Testing the textbook uncertainty estimate for a quartic potential on the line

(a) A particle on the line has H = −d²/dx² + V with V = 2x⁴ − 4|x|³ + 2x² (ħ²/2m = 1). E₀ is its lowest energy. The kinetic energy here is at least (1/4)/⟨x²⟩. Let C be the minimum over s > 0 of F = 1/(4s²) + V(s). Prove or refute the claim E₀ ≥ C.
(b) As in (a), with V = 9x⁴ − 4|x|³ + 2x².

Bounds, including those on C, are rounded outwards (lower ones down, upper ones up). Gaps and percentages come from the rounded numbers as printed.

(a) The ground state has no node, so work among even states. By symmetry all formulas are written for x > 0.

Jensen's inequality would settle it if V were convex in x², but −4x³ is concave in it. Here F = 2s⁴ − 4s³ + 2s² + 1/(4s²), and
  s²(F − 9/40) = 2s⁶ − 4s⁵ + 2s⁴ − 9s²/40 + 1/4 = s(s − 13/12)²(2s³ + s²/3 + 3s/8 + 91/216) + (12841/51840)(s − 1)² + 151s/155520 + 119/51840 ≥ 0
while F(11/10) = 14641/5000 − 1331/250 + 121/50 + 25/121 < 0.231. So C is at most that, and at least 9/40 = 0.225.

For real W(x), integrating ‖ψ′ + Wψ‖² by parts gives H = A†A + U, with A = d/dx + W and U = V + W′ − W² (W(0) = 0 leaves no boundary term). As A†A ≥ 0, E₀ ≥ inf U, and a number lies under U if the difference can be written with no negative term. With W = bx² + ax, U = (2 − b²)x⁴ − (2ab + 4)x³ + (2 − a²)x² + 2bx + a, and inf U is largest near a = 0.404 and b = 0.260. For W = x²/3 + x/3,
  W′ = 2x/3 + 1/3 and W² = x⁴/9 + 2x³/9 + x²/9
  U = 17x⁴/9 − 38x³/9 + 17x²/9 + 2x/3 + 1/3
  U − 1/3 = 17x⁴/9 − 38x³/9 + 17x²/9 + 2x/3 = x(x − 5/4)²(17x/9 + 32/75) + 11x³/150 + x²/240 ≥ 0
so E₀ ≥ 1/3 > 0.333. That exceeds C, so the claim is true here.

Upper bound. The mean energy of any trial state is at least E₀. The state ψ = e^(−a²x²/2) has ⟨xⁿ⁺²⟩/⟨xⁿ⟩ = (n + 1)/(2a²) and ⟨x⟩ = 1/(√π·a), and kinetic energy a²/2. So ⟨H⟩ = a²/2 + 3/(2a⁴) − 4/(√π·a³) + 1/a², which has a minimum near a = 1.03, and a = 1 gives E₀ ≤ 1/2 + 3/2 − 4/√π + 1 = 3 − 4/√π < 0.744.

So 0.333 ≤ E₀ ≤ 0.744, a gap of 60% of the zero-point energy. Numerically (uncertified) E₀ ≈ 0.6839. On the same scale the lower bound misses it by 51%, and the upper by 8.8%. C ≈ 0.2293 lies below the numerical E₀ by 66% of that scale.

(b) Jensen's inequality would settle it if V were convex in x², but −4x³ is concave in it. Here F = 9s⁴ − 4s³ + 2s² + 1/(4s²), and
  s²(F − 77/50) = 9s⁶ − 4s⁵ + 2s⁴ − 77s²/50 + 1/4 = s(s − 1/2)²(9s³ + 5s² + 19s/4 + 7/2) + (49/64)(s − 4/7)² + 11s²/1600 ≥ 0
while F(1/2) = 9/16 − 1/2 + 1/2 + 1 = 25/16 < 1.57. So C is at most that, and at least 77/50 = 1.54.

With W = bx² + ax, U = (9 − b²)x⁴ − (2ab + 4)x³ + (2 − a²)x² + 2bx + a, and inf U is largest near a = 1.86 and b = 0.805. For W = x² + 9x/5,
  W′ = 2x + 9/5 and W² = x⁴ + 18x³/5 + 81x²/25
  U = 8x⁴ − 38x³/5 − 31x²/25 + 2x + 9/5
  U − 9/5 = 8x⁴ − 38x³/5 − 31x²/25 + 2x = 8x²(x − 2/3)² + (46/15)x(x − 4/5)² + x²/9 + 14x/375 ≥ 0
so E₀ ≥ 9/5 = 1.8. That exceeds C, so the claim is true here.

Upper bound. The state ψ = e^(−a²x²/2) has ⟨xⁿ⁺²⟩/⟨xⁿ⟩ = (n + 1)/(2a²) and ⟨x⟩ = 1/(√π·a), and kinetic energy a²/2. So ⟨H⟩ = a²/2 + 27/(4a⁴) − 4/(√π·a³) + 1/a², which has a minimum near a = 1.66, and a = 5/3 gives E₀ ≤ 25/18 + 2187/2500 − 108/(125√π) + 9/25 < 2.14.

So 1.80 ≤ E₀ ≤ 2.14, a gap of 16% of the zero-point energy. Numerically (uncertified) E₀ ≈ 2.096. On the same scale the lower bound misses it by 14%, and the upper by 2.1%. C ≈ 1.560 lies below the numerical E₀ by 26% of that scale.